Seven quantum particles joined as a network of 10 bonds: bounds from springs

Seven distinguishable particles of mass 1, except that number 5 has mass 4, move in the three-dimensional continuum at zero total momentum. They are bonded along 12, 13, 23, 27, 34, 35, 36, 45, 56, 57, and H = Σpᵢ²/2mᵢ + Σ_bonds v(r), with ħ = 1. Bound the ground-state energy E for v = −1/r and v = r⁴.

Bounds are rounded outwards (lower ones down, upper ones up), and the constants in their formulas in the safe direction. Percentages come from the printed numbers.

If the kinetic energy is at least Σap², with each p conjugate to its bond, then E is at least the sum of the lowest levels e(a) of ap² + v. The naive split divides each particle's 1/2m equally among its bonds. Any springs kr²/2 on the bonds give a split that wastes nothing: if their ground state has ⟨r²⟩ = (3/2)D on a bond, then a = kD²/2 and p = Σₗ⟨rₗ·r⟩pₗ/⟨r²⟩ (optimized Hall–Post). In the tables D, a and e are rounded down in turn, and sums count each bond of a row. For k = 1 the normal modes' z = ω² solve (z − 2)(4z⁵ − 60z⁴ + 328z³ − 815z² + 922z − 380) = 0, and are 1.02, 1.65, 2, 2.38, 3.96, 5.99, so Σω = ΣD ≈ 9.689.
bonds | naive a | D | a
12 | 1/4 + 1/6 = 5/12 | 1.10640 | 0.61206
13 | 1/4 + 1/10 = 7/20 | 1.05934 | 0.56110
23 | 1/6 + 1/10 = 4/15 | 0.97508 | 0.47539
27 | 1/6 + 1/4 = 5/12 | 1.13750 | 0.64695
34, 36 | 1/10 + 1/4 = 7/20 | 1.05082 | 0.55211
35 | 1/10 + 1/32 = 21/160 | 0.67603 | 0.22850
45, 56 | 1/4 + 1/32 = 9/32 | 0.86437 | 0.37356
57 | 1/32 + 1/4 = 9/32 | 0.90398 | 0.40858

For v = −1/r, scaling gives e(a) = −0.25/a. The best springs obey k ∝ 1/D^(3/2), solved by iteration (0.07 s) and rounded.
bond | naive e | e at k = 1 | tuned k | D | a | e
12 | −0.6000 | −0.4085 | 0.25 | 2.1094 | 0.5561 | −0.4496
13 | −0.7143 | −0.4456 | 0.29 | 1.9024 | 0.5247 | −0.4765
23 | −0.9375 | −0.5259 | 0.37 | 1.6241 | 0.4879 | −0.5125
27 | −0.6000 | −0.3865 | 0.27 | 2.0103 | 0.5455 | −0.4583
34 (×2) | −0.7143 | −0.4529 | 0.43 | 1.4645 | 0.4611 | −0.5422
35 | −1.9048 | −1.0941 | 1 | 0.8358 | 0.3492 | −0.7160
45 (×2) | −0.8889 | −0.6693 | 0.63 | 1.1378 | 0.4077 | −0.6132
57 | −0.8889 | −0.6119 | 0.46 | 1.3977 | 0.4493 | −0.5565
Summing over bonds gives E ≥ −8.8519 (naive), −5.7169 (k = 1) and −5.4802 (tuned k). Parabolas α + 0.258 kr²/2 that touch v lie above it, so envelope theory gives Σα + (3/2)Σω ≤ −7.3071 + 9.5923 × √0.258, and E ≤ −2.4348. A Gaussian with variances sD has ⟨H⟩ ≤ 2.3981/s − 6.6788/√s, so E ≤ −4.6501 at s = 0.516. Write it as exp(−ρ²/4s). Any function of this hyperradius ρ sees at most −0.53292∇² − 27.135/ρ in 18 dimensions, the operator that reproduces those terms, so E ≤ −4.7807.
Thus −5.4802 ≤ E ≤ −4.7807. Relative to the best upper bound, the three splits fall short by 85%, 20% and 15%, and the envelope misses by 49%. Tuning the springs closes 25% of the gap left at k = 1.

For v = r⁴, scaling gives e(a) ≥ 3.79967 a^(2/3). The best springs obey k ∝ D, solved by iteration (0.05 s) and rounded.
bond | naive e | e at k = 1 | tuned k | D | a | e
12 | 2.119 | 2.7391 | 0.97 | 1.13402 | 0.62371 | 2.7737
13 | 1.887 | 2.5848 | 0.94 | 1.09948 | 0.56816 | 2.6065
23 | 1.574 | 2.3144 | 0.88 | 1.02838 | 0.46532 | 2.2816
27 | 2.119 | 2.8422 | 1 | 1.16625 | 0.68006 | 2.9383
34 (×2) | 1.887 | 2.5571 | 0.95 | 1.11416 | 0.58964 | 2.6717
35 | 0.981 | 1.4201 | 0.65 | 0.75640 | 0.18594 | 1.2378
45 (×2) | 1.631 | 1.9708 | 0.81 | 0.94309 | 0.36021 | 1.9236
57 | 1.631 | 2.0921 | 0.83 | 0.97399 | 0.39369 | 2.0410
Summing over bonds gives E ≥ 17.347 (naive), 23.0485 (k = 1) and 23.0695 (tuned k). Parabolas α + 3.66 kr²/2 that touch v lie below it, so envelope theory gives Σα + (3/2)Σω ≥ −6.554 + 13.724 × √3.66, and E ≥ 19.701. A Gaussian with variances sD has ⟨H⟩ ≤ 3.4311/s + 160.43 s², so E ≤ 23.361 at s = 0.22. Functions of its hyperradius see at most −0.76247∇² + 0.44564 ρ⁴ in 18 dimensions, so E ≤ 23.284.
Thus 23.0695 ≤ E ≤ 23.284. Relative to the best upper bound, the three splits fall short by 25%, 1.0% and 0.92%, and the envelope misses by 15%. Tuning the springs closes 9% of the gap left at k = 1.